Handy–Bessis bounds for the well 2 exp(2x) + 20 exp(x) + exp(−x)

A particle on the whole line has H = ½p² + V, with V = 2 exp(2x) + 20 exp(x) + exp(−x) and ħ = m = 1. Bound the lowest level, E₀.

Bounds, including derived ones, are rounded outwards (lower ones down, upper ones up). Widths and widening factors come from the printed numbers.

In z = eˣ the potential is 2z² + 20z + z⁻¹, and a prime is d/dx = z d/dz. The lowest state has no node, so μₜ = ∫zᵗψ dx are the moments of a positive measure. For a test function h, (H − E)h = R with
  R = −0.5h″ + (2z² + 20z + z⁻¹ − E)h.
At E = E₀, ∫Rψ dx = 0. Taking h = zᵗ for any integer t gives
  2μₜ₊₂ + 20μₜ₊₁ − [0.5t² + E]μₜ + μₜ₋₁ = 0
With μ₀ = 1, in terms of E, μ₁ and μ₋₁,
  μ₂ = 0.5E − 10μ₁ − 0.5μ₋₁
  μ₋₂ = −20 − 2μ₁ + 0.5μ₋₁ + Eμ₋₁
  μ₃ = −0.5 − 5E + 100.25μ₁ + 0.5Eμ₁ + 5μ₋₁
  μ₋₃ = −42 − 20E − 4μ₁ − 2Eμ₁ − 19μ₋₁ + 2.5Eμ₋₁ + E²μ₋₁

Their Hankel matrix must be positive, also when weighted by z. Where that fails, some h has R > 0, which the integral above forbids at E₀. At E = 9.6,
  h = 100000z² − 200000z + 122000 − 12000z⁻¹ + 400z⁻² + z⁻³
  h″ = 400000z² − 200000z − 12000z⁻¹ + 1600z⁻² + 9z⁻³
  R = 200000z⁴ + 1600000z³ − 4916000z² + 4536000z − 1610400 + 251202z⁻¹ − 16620z⁻² + 385.9z⁻³ + z⁻⁴
R is positive for z > 0, with minimum 2000 at z ≈ 0.213. As h > 0 too, the local energy E + R/h exceeds E, and E₀ > 9.6 (Barta).
At E = 9.8,
  h = 1000000z³ + 5000000z² − 7000000z + 3170000 − 310000z⁻¹ + 10000z⁻² + z⁻⁴
  h″ = 9000000z³ + 20000000z² − 7000000z − 310000z⁻¹ + 40000z⁻² + 16z⁻⁴
  R = 2000000z⁵ + 30000000z⁴ + 71700000z³ − 191660000z² + 139880000z − 44246000 + 6563000z⁻¹ − 427998z⁻² + 10020z⁻³ − 17.8z⁻⁴ + z⁻⁵
R is positive for z > 0, with minimum 7800 at z ≈ 0.228. Also h > 0, so E₀ > 9.8.
At E = 12,
  h = 200000000z³ − 500000000z² + 475000000z − 182500000 + 22600000z⁻¹ − 1100000z⁻² + 20000z⁻³ + z⁻⁴
  h″ = 1800000000z³ − 2000000000z² + 475000000z + 22600000z⁻¹ − 4400000z⁻² + 180000z⁻³ + 16z⁻⁴
  R = 400000000z⁵ + 3000000000z⁴ − 12350000000z³ + 16335000000z² − 10042300000z + 3114800000 − 486960000z⁻¹ + 38400002z⁻² − 1429980z⁻³ + 19980z⁻⁴ + z⁻⁵
R is positive for z > 0, with minimum 6.2×10⁵ at z ≈ 0.110. Here h changes sign at z ≈ 0.0870 and 0.590. Kept only where h < 0, so that hR < 0, the test function is a trial state of energy below E, so E₀ < 12.
The table has the best bounds found as more moments are used, each with an exactly checked h. Diagonalization guides the search for E. The interval's width is relative to the first excitation energy, E₁ − E₀ ≈ 3.19.

moments | matrix size | E₀ | width | seconds
z⁻² to z² | 3 | ≥ 9.0 | — | 0.02
z⁻³ to z³ | 4 | ≥ 9.2 | — | 0.03
z⁻⁴ to z⁴ | 5 | ≥ 9.8 | — | 0.04
z⁻⁵ to z⁵ | 6 | [10.0, 11.8] | 0.56 | 0.06
z⁻⁶ to z⁶ | 7 | [10.30, 11.6] | 0.41 | 0.05
z⁻⁷ to z⁷ | 8 | [10.37, 10.86] | 0.15 | 0.07
z⁻⁸ to z⁸ | 9 | [10.48, 10.80] | 0.10 | 0.09
z⁻¹⁰ to z¹⁰ | 11 | [10.557, 10.67] | 0.035 | 0.1
z⁻¹² to z¹² | 13 | [10.584, 10.625] | 0.013 | 0.2
z⁻¹⁴ to z¹⁴ | 15 | [10.594, 10.613] | 0.0060 | 0.2
z⁻¹⁶ to z¹⁶ | 17 | [10.5994, 10.6076] | 0.0026 | 0.3

With moments from z⁻⁸ to z⁸: leaving out the matrix weighted by z widens the interval to [10.12, 11.8], by a factor of 5.3.

Let E* be the lowest level for V = 2 exp(2x) + 10 exp(x) + exp(−x). With test functions h,
  R = −0.5h″ + (2z² + 10z + z⁻¹ − E)h
  2μₜ₊₂ + 10μₜ₊₁ − [0.5t² + E]μₜ + μₜ₋₁ = 0
  μ₂ = 0.5E − 5μ₁ − 0.5μ₋₁
  μ₋₂ = −10 − 2μ₁ + 0.5μ₋₁ + Eμ₋₁
  μ₃ = −0.5 − 2.5E + 25.25μ₁ + 0.5Eμ₁ + 2.5μ₋₁
At E = 7,
  h = 50000z² − 100000z + 74000 − 10000z⁻¹ + 500z⁻² + z⁻³
  h″ = 200000z² − 100000z − 10000z⁻¹ + 2000z⁻² + 9z⁻³
  R = 100000z⁴ + 300000z³ − 1302000z² + 1520000z − 717000 + 154002z⁻¹ − 14490z⁻² + 488.5z⁻³ + z⁻⁴
R is positive for z > 0, with minimum 1200 at z ≈ 0.291. Also h > 0, so E* > 7.
At E = 9.5,
  h = 10000000z³ − 40000000z² + 60000000z − 34000000 + 5150000z⁻¹ − 290000z⁻² + 6000z⁻³ + z⁻⁴
  h″ = 90000000z³ − 160000000z² + 60000000z + 5150000z⁻¹ − 1160000z⁻² + 54000z⁻³ + 16z⁻⁴
  R = 20000000z⁵ + 20000000z⁴ − 420000000z³ + 1002000000z² − 969700000z + 433920000 − 88388000z⁻¹ + 8545002z⁻² − 373990z⁻³ + 5982.5z⁻⁴ + z⁻⁵
R is positive for z > 0, with minimum 3.0×10⁵ at z ≈ 0.687. Here h changes sign at z ≈ 0.102 and 0.862, so E* < 9.5.
Moments from z⁻¹⁶ to z¹⁶ put E* in [7.873, 7.886], and E* − E₀ in [−2.7346, −2.7134].